Bounds along a uniform stretch of OHe⁸⁺

Two electrons move in the continuum around fixed nuclei: O and He are a distance R apart. In atomic units Ĥ = h₁ + h₂ + 1/r₁₂ + 16/R, with h = −∇²/2 − 8/r_O − 2/r_He, and the last term of Ĥ is the Coulomb energy among the centres. The point group is C∞v, of whose rotations about the z axis only multiples of 45° are used to sort the states. Enclose the lowest singlet and triplet at R = 0.4, 0.6 and 1.25, and the two-electron levels between those sizes.

Bounds are rounded outwards (lower ones down, upper ones up), with a²L rounded down and the tangents' coefficients up. Gaps come from the printed numbers.

Certified lower bounds on the lowest few levels of h are:

R | 1σ | 2σ | 1π | 3σ
0.4 | −37.064 | −13.885 | −11.361 | −10.488
0.6 | −35.356 | −13.155 | −10.721 | −9.995
1.25 | −33.605 | −10.365 | −9.527 | −9.216

The electrons' repulsion is positive, so filling those levels gives a lower bound, called bare. Bazley's bound restores part of the repulsion, by the Cauchy–Schwarz inequality 1/r₁₂ ≥ (Q r₁₂ Q)⁻¹ on a set Q of orbital pairs. Correlated Gaussians give the upper bound. If that lies below Bazley's bound ρ on the next level of the same symmetry (or a later one, if several are treated together), their residual, weighted by the inverse kinetic energy, gives a third lower bound (Temple and Lehmann). The lowest singlet has no node and so is totally symmetric, while for other spins the lower bounds are taken over every symmetry and Gaussians are tried in the likeliest. The leading configurations' weights are uncertified. These first tables omit the Coulomb energy among the centres, and give in brackets the gap to the upper bound as a share of the trial function's mean electron repulsion W.

R | lowest singlet found | W | bare | Bazley | ρ | best enclosure
0.4 | ¹Σ⁺ (1σ)² over 99% | 4.688 | −74.128 | −69.619 (7.2%) | −48.61 | [−69.2807890, −69.2807458] (0.00092%)
0.6 | ¹Σ⁺ (1σ)² over 99% | 4.679 | −70.712 | −66.216 (7.4%) | −46.52 | [−65.8705401, −65.8705068] (0.00071%)
1.25 | ¹Σ⁺ (1σ)² over 99% | 4.687 | −67.210 | −62.704 (7.4%) | −42.36 | [−62.3589423, −62.3588834] (0.0013%)

R | lowest triplet found | W | bare | Bazley | ρ | best enclosure
0.4 | ³Σ⁺ 1σ 2σ over 99% | 1.948 | −50.949 | −48.974 (1.3%) | −45.94 | [−48.949260, −48.948270] (0.051%)
0.6 | ³Σ⁺ 1σ 2σ 99% | 1.715 | −48.511 | −46.765 (1.1%) | −43.76 | [−46.747500, −46.746849] (0.038%)
1.25 | ³Σ⁺ 1σ 2σ 97% | 1.383 | −43.970 | −42.509 (1.0%) | −41.24 | [−42.49722, −42.49511] (0.15%)

R | triplet − singlet with Bazley's bounds | with the best
0.4 | [20.3067458, 20.670730] | [20.3314858, 20.3325190]
0.6 | [19.1055068, 19.469151] | [19.1230068, 19.1236911]
1.25 | [19.8498834, 20.20889] | [19.8616634, 19.8638323]

Scaling lengths by R turns R²Ĥ into a kinetic energy plus R times a fixed potential, so for the total energy R²E is concave. At each size a, adding the centres' unrounded energy gives totals L ≤ E ≤ U. Chords of a²L bound R²E from below, and the trial function, of kinetic energy T, gives the tangent a²T + a(U − T)R from above. U is raised by 0.0001, which covers the rounding of T for R ≥ a/2.

a | singlet [L, U] | T | a²L | tangent | halfway to the next size
0.4 | [−29.2808, −29.2806] | 59.2225 | −4.6850 | 9.4756 − 35.4012R | E(0.5) ∈ [−37.6, −32.9]
0.6 | [−39.2039, −39.2037] | 59.0333 | −14.1135 | 21.2520 − 58.9422R | E(0.925) ∈ [−54, −38]
1.25 | [−49.5590, −49.5587] | 59.1494 | −77.4360 | 92.4210 − 135.8851R | —

a | triplet [L, U] | T | a²L | tangent | halfway to the next size
0.4 | [−8.9493, −8.9481] | 43.8306 | −1.4319 | 7.0129 − 21.1114R | E(0.5) ∈ [−17.4, −14.2]
0.6 | [−20.0809, −20.0800] | 40.9645 | −7.2292 | 14.7473 − 36.6267R | E(0.925) ∈ [−31.4, −22.3]
1.25 | [−29.6973, −29.6950] | 37.4364 | −46.4021 | 58.4944 − 83.9142R | —